⁵³Ca in the f7/2–p3/2–p1/2–f5/2 shell model with a Gaussian force

⁵³Ca is modelled as 13 neutrons outside an inert ⁴⁰Ca core, in the finite basis of the orbits 0f7/2, 1p3/2, 1p1/2 and 0f5/2 at ε = 0, 2.1, 4 and 6.5 MeV. They interact only through the force v exp(−r₁₂²/b²), for oscillator orbitals of length b, with v = −30 MeV in spin singlets and 0 MeV in triplets. Bound the ground-state energy E, the lowest of 7,531 levels.

Bounds are rounded outwards (lower ones down, upper ones up). Gaps come from the printed numbers, and each set of other percentages is rounded to sum to 100%, counting any unlisted rest.

Some diagonal elements of the interaction V, in MeV:
p3/2–p3/2, J = 0, 2: −1.84, −0.58
p3/2–p1/2, J = 1, 2: 0, −1.17
p3/2–f5/2, J = 1…4: 0, −0.20, −0.13, −0.82
p1/2–p1/2, J = 0: −0.92
p1/2–f5/2, J = 2, 3: −0.71, −0.10
f5/2–f5/2, J = 0, 2, 4: −1.48, −0.60, −0.25
Between J = 0 pairs in f7/2, p3/2, p1/2, f5/2, V ≈ [−1.98, −0.66, −0.47, −1.71; −0.66, −1.84, −1.30, −0.57; −0.47, −1.30, −0.92, −0.40; −1.71, −0.57, −0.40, −1.48].

Average over all determinants of (f7/2)⁸ (p3/2)⁴ (p1/2)¹. Pair counts times means of the unrounded V are 28·(−0.4810) for f7/2–f7/2, 32·(−0.3686) for f7/2–p3/2, 8·(−0.3926) for f7/2–p1/2, 6·(−0.7945) for p3/2–p3/2 and 4·(−0.7309) for p3/2–p1/2. With Σε = 12.4, this centroid gives E ≤ −23.69.

H is the sum over 78 pairs of V + (ε₁ + ε₂)/12, whose lowest eigenvalues are at least −3.818 (J = 0), −2.693 (J = 2), −1.915 (J = 4) and −1.583 (J = 0). So E ≥ 78·(−3.818) ≥ −297.81. By Sasaki's bound one pair state holds at most (13 − 1)/2 = 6 pairs, so filling the multiplets gives E ≥ 6·(−3.818) + 30·(−2.693) + 42·(−1.915) ≥ −184.13.

Minimizing ⟨H⟩ over two-body density matrices that obey necessary conditions gives a lower bound. Coupled to good angular momentum, the matrix has 94 entries. D, Q and G require ⟨O†O⟩ ≥ 0 for O = aa, a†a† and a†a, and T1 and T2 require ⟨O†O + OO†⟩ ≥ 0 for a†a†a† and a†a†a, in blocks labelled by the rank of O. Where a row's optimum clearly violates a block not yet imposed, one is named.
conditions | blocks, largest size | E ≥ | gap | violated eigenvalue | time
D | 7, 8 | −297.78 | 6457% | G(1): −8.3 | 30 ms
DQ | 14, 8 | −83.84 | 1399% | G(1): −2.5 | 60 ms
DG | 15, 13 | −25.80 | 27% | Q(0): −0.19 | 0.1 s
DQG | 22, 13 | −25.27 | 14% | T1(3/2): −0.032 | 0.1 s
+T1 | 31, 28 | −25.10 | 10% | T2(1/2): −0.018 | 0.3 s
+T2 | 41, 89 | −24.88 | 5.2% | – | 3 s
From above, Hartree–Fock (0.1 s) gives −23.70 and diagonalization (7,531 states, 0.5 s) gives −24.66. So −24.88 ≤ E ≤ −24.66 MeV, with the lower bound from the +T2 row, whose own certificate isn't printed. Gaps to that upper bound are shares of 4.23 MeV, the depth of V's lowest eigenvalue.

In the trial state, the DQG certificate's squares make up its gap of 0.61 MeV (G 79%, Q 14%, D 7%). Of its 8 G blocks, these matter most. Listed, from unrounded values, are the lowest eigenvalue at the DQ optimum, the MeV lost if the block is dropped, its squares' value in the trial state, and the main transitions in its leading square.
block | eigenvalue | loss | value | transitions
(1) | −2.50 | 8.9 | 0.17 | 72% f5/2→f7/2, 10% f7/2→f7/2, 7% p1/2→p3/2
(3) | −2.50 | 0.46 | 0.13 | 25% f5/2→f7/2, 24% f7/2→f7/2, 16% p3/2→p3/2
(2) | −2.40 | 0.39 | 0.11 | 77% f5/2→f7/2, 11% f5/2→p3/2, 4% p1/2→p3/2
(4) | −2.05 | 0.10 | 0.03 | 83% f5/2→f7/2, 8% p1/2→f7/2, 6% f5/2→p3/2
(5) | −2.50 | 0.014 | 0.02 | 42% p3/2→f7/2, 38% f7/2→f7/2, 10% f7/2→p3/2

The orbits' occupations (uncertified), and the number of pairs in the fullest J = 0 state, with I the total spin:
optimum | f7/2 | p3/2 | p1/2 | f5/2 | pairs | ⟨I²⟩
DQ | 6.27 | 2.64 | 1.08 | 3.00 | 21.22 | −296.0
DQG | 7.81 | 3.77 | 1.15 | 0.27 | 1.09 | 0.3
+T1 | 7.83 | 3.81 | 1.08 | 0.27 | 1.10 | 0.5
+T2 | 7.84 | 3.83 | 1.10 | 0.23 | 1.08 | 0.8
Hartree–Fock | 8.00 | 4.00 | 1.00 | 0.003 | 1.00 | 0.8
diagonalization | 7.89 | 3.93 | 1.03 | 0.15 | 1.03 | 0.8

The lowest level of each of these spins, with the same H, has these two lower bounds and upper bound:
I | DQG | +T2 | E ≤
1/2 | −25.26 | −24.88 | −24.66
3/2 | −25.11 | −24.71 | −23.02
5/2 | −24.82 | −24.34 | −22.55
7/2 | −24.39 | −23.79 | −21.82
9/2 | −23.81 | −23.06 | −20.58
11/2 | −23.07 | −22.13 | −19.30
13/2 | −22.16 | −21.02 | −18.94
These figures can't order I = 3/2 against I = 1/2. Above the I = 1/2 level, I = 5/2 lies at 0.32 to 2.33, I = 7/2 lies at 0.87 to 3.06 and I = 9/2 lies at 1.60 to 4.30 MeV, and I = 11/2 and 13/2 lie above it too.